Free energy of the spin-½ transverse-field Ising antiferromagnet on the triangular lattice at T = 3

The infinite triangular lattice has a site at each integer (x,y). Bonds join sites that differ by (1,0), (0,1) or (1,−1). Each site has Pauli matrices X, Y, Z, and H is the sum of XᵢXⱼ over bonds and −4 Zᵢ over sites. Bound f = −T ln tr e^(−H/T) per site.

Bounds are rounded outwards (lower ones down, upper ones up). Gaps and their scale Δ come from the printed numbers, and Δ is rounded up.

Cover the lattice with copies of a tile of N sites. The product of their Gibbs states gives Nf ≤ −T ln tr e^(−H_tile/T) + ⟨cut bonds⟩ (Gibbs–Bogoliubov). For a lower bound, put bonds related by H's symmetries in one class, and divide each coupling in the tile by the share of its class that the tiles keep. H is then the mean of that tiling's symmetric images, and as f is concave in H, Nf is at least the scaled tile's free energy.

The tile 1 = (0,−1), 2 = (0,0), repeated by (1,0) and (0,2), has these levels.
even number of ↓: on ↑↑, ↓↓, [−8, 1; 1, 8] gives −√65, √65
odd number of ↓: on ↑↓, ↓↑, [0, 1; 1, 0] gives −1, 1
The trace is e^(2.68742) + e^(1/3) + e^(−1/3) + e^(−2.687) ≈ 16.874, and the cut bonds average zero, so f ≤ −4.2386. Scaling 1–2 by 6 makes the trace e^(10/3) + e^(2) + e^(−2) + e^(−10/3) ≈ 35.592, so f ≥ −5.3582.

The tile 1 = (0,0), 2 = (1,0), 3 = (0,1), repeated by (3,0) and (1,1), has these levels.
even number of ↓: on ↑↑↑, ↑↓↓, ↓↑↓, ↓↓↑, [−12, 1, 1, 1; 1, 4, 1, 1; 1, 1, 4, 1; 1, 1, 1, 4] gives −3 − 2√21, 3 (×2), −3 + 2√21
odd number of ↓: on ↑↑↓, ↑↓↑, ↓↑↑, ↓↓↓, [−4, 1, 1, 1; 1, −4, 1, 1; 1, 1, −4, 1; 1, 1, 1, 12] gives −5 (×2), 5 − 2√13, 5 + 2√13
The trace is e^(4.055) + 2e^(5/3) + e^(0.74) + 2e^(−1) + e^(−2.06) + e^(−4.07) ≈ 71.25, so f ≤ −4.2661. Scaling 1–2, 1–3, 2–3 by 3 makes the trace e^(4.3885) + 2e^(7/3) + e^(0.07) + 2e^(−1/3) + e^(−3.72) + e^(−4.74) ≈ 103.68, so f ≥ −4.6414.

The tile 1 = (0,−1), 2 = (1,−1), 3 = (−1,0), 4 = (0,0), repeated by (2,0) and (0,2), has these levels.
even number of ↓: the characteristic polynomial has the factor E⁵ − E⁴ − 274E³ + 242E² + 2065E + 15, and the levels are −16.273, −2.364, −1 (×2), −0.007, 1, 3.277, 16.367
odd number of ↓: the characteristic polynomial has the factor E⁴ − 2E³ − 144E² + 130E + 4111, and the levels are −9.716, −9, −√65, −5.843, 6.621, 7, √65, 10.937
With them unrounded, the trace is e^(5.424) + e^(3.24) + e^(3) + e^(2.69) + e^(1.95) + … ≈ 301.5, so f ≤ −4.2815. Scaling 1–2, 1–3, 1–4, 2–4, 3–4 by 12/5 makes the trace e^(5.788) + e^(4.18) + e^(52/15) + e^(2.78) + e^(1.86) + … ≈ 456.87, so f ≥ −4.5933.

These are the bounds from the most compact tiles found, with times that leave out that search.
N | bonds kept | f ≥ | f ≤ | time
2 | 1 of 6 | −5.3582 | −4.2386 | 0.01 s
3 | 3 of 9 | −4.6414 | −4.2661 | <0.01 s
4 | 5 of 12 | −4.5933 | −4.2815 | 0.01 s
5 | 7 of 15 | −4.5554 | −4.2905 | <0.01 s
6 | 9 of 18 | −4.5370 | −4.2966 | 0.01 s
7 | 12 of 21 | −4.4995 | −4.3088 | 0.02 s
8 | 14 of 24 | −4.4936 | −4.3110 | 0.03 s
9 | 16 of 27 | −4.4894 | −4.3126 | 0.1 s
10 | 19 of 30 | −4.4735 | −4.3196 | 0.5 s

Now order the sites by y, then x. Give each a shield, a few earlier sites, and let h be its bonds to earlier sites plus its field. By strong subadditivity, f is at least the mean over sites of ⟨h⟩ − T[S(site and shield) − S(shield)]. Each term alone is at least −T ln λmax(R), where R is e^(−h/T) traced over the site.
(0,0) has the earlier neighbours (−1,0), (1,−1), (0,−1), and R has eigenvalues 4.206 (×6), 5.483 (×2). Its shield then grows by (2,−1), (3,−1).
So −3 ln(5.483) gives f ≥ −5.11. The Markov entropy decomposition instead minimizes that mean over density matrices that agree wherever their images under H's symmetries overlap, with shields grown to k sites. Its gap to the best tiling's f ≤ −4.3196 is given relative to Δ = 2.31, the most that the best lower bound lets f lie below −T ln 2.
k | unknown averages | f ≥ | gap/Δ | time
3 | 27 | −4.4280 | 4.7% | 0.09 s
4 | 198 | −4.3902 | 3.1% | 0.4 s
5 | 904 | −4.3888 | 3.0% | 8 s

These are some uncertified averages in the density matrices that attain those bounds, with a dash where none of them holds the sites.
average | k = 3 | k = 4 | k = 5
⟨XX⟩ on (0,0), (1,0) | −0.139 | −0.118 | −0.117
⟨Z⟩ on (0,0) | 0.811 | 0.825 | 0.826
⟨XX⟩ on (0,0), (2,−1) | 0.435 | 0.098 | 0.085
⟨XX⟩ on (−1,0), (2,−1) | – | −0.199 | −0.017
⟨XX⟩ on (0,−1), (2,−1) | – | −0.119 | −0.195

For comparison, the high-temperature series −T ln 2 − (19/2)T⁻¹ + 2T⁻² + (415/12)T⁻³ is no bound. It is set beside the bounds on f here.
T | k = 4 ≥ | tiles ≤ | series
12 | −9.082 | −9.040 | −9.076
6 | −5.574 | −5.509 | −5.527
3 | −4.391 | −4.319 | −3.743
3/2 | −4.187 | −4.111 | 3.763
3/4 | −4.198 | −4.101 | 72.344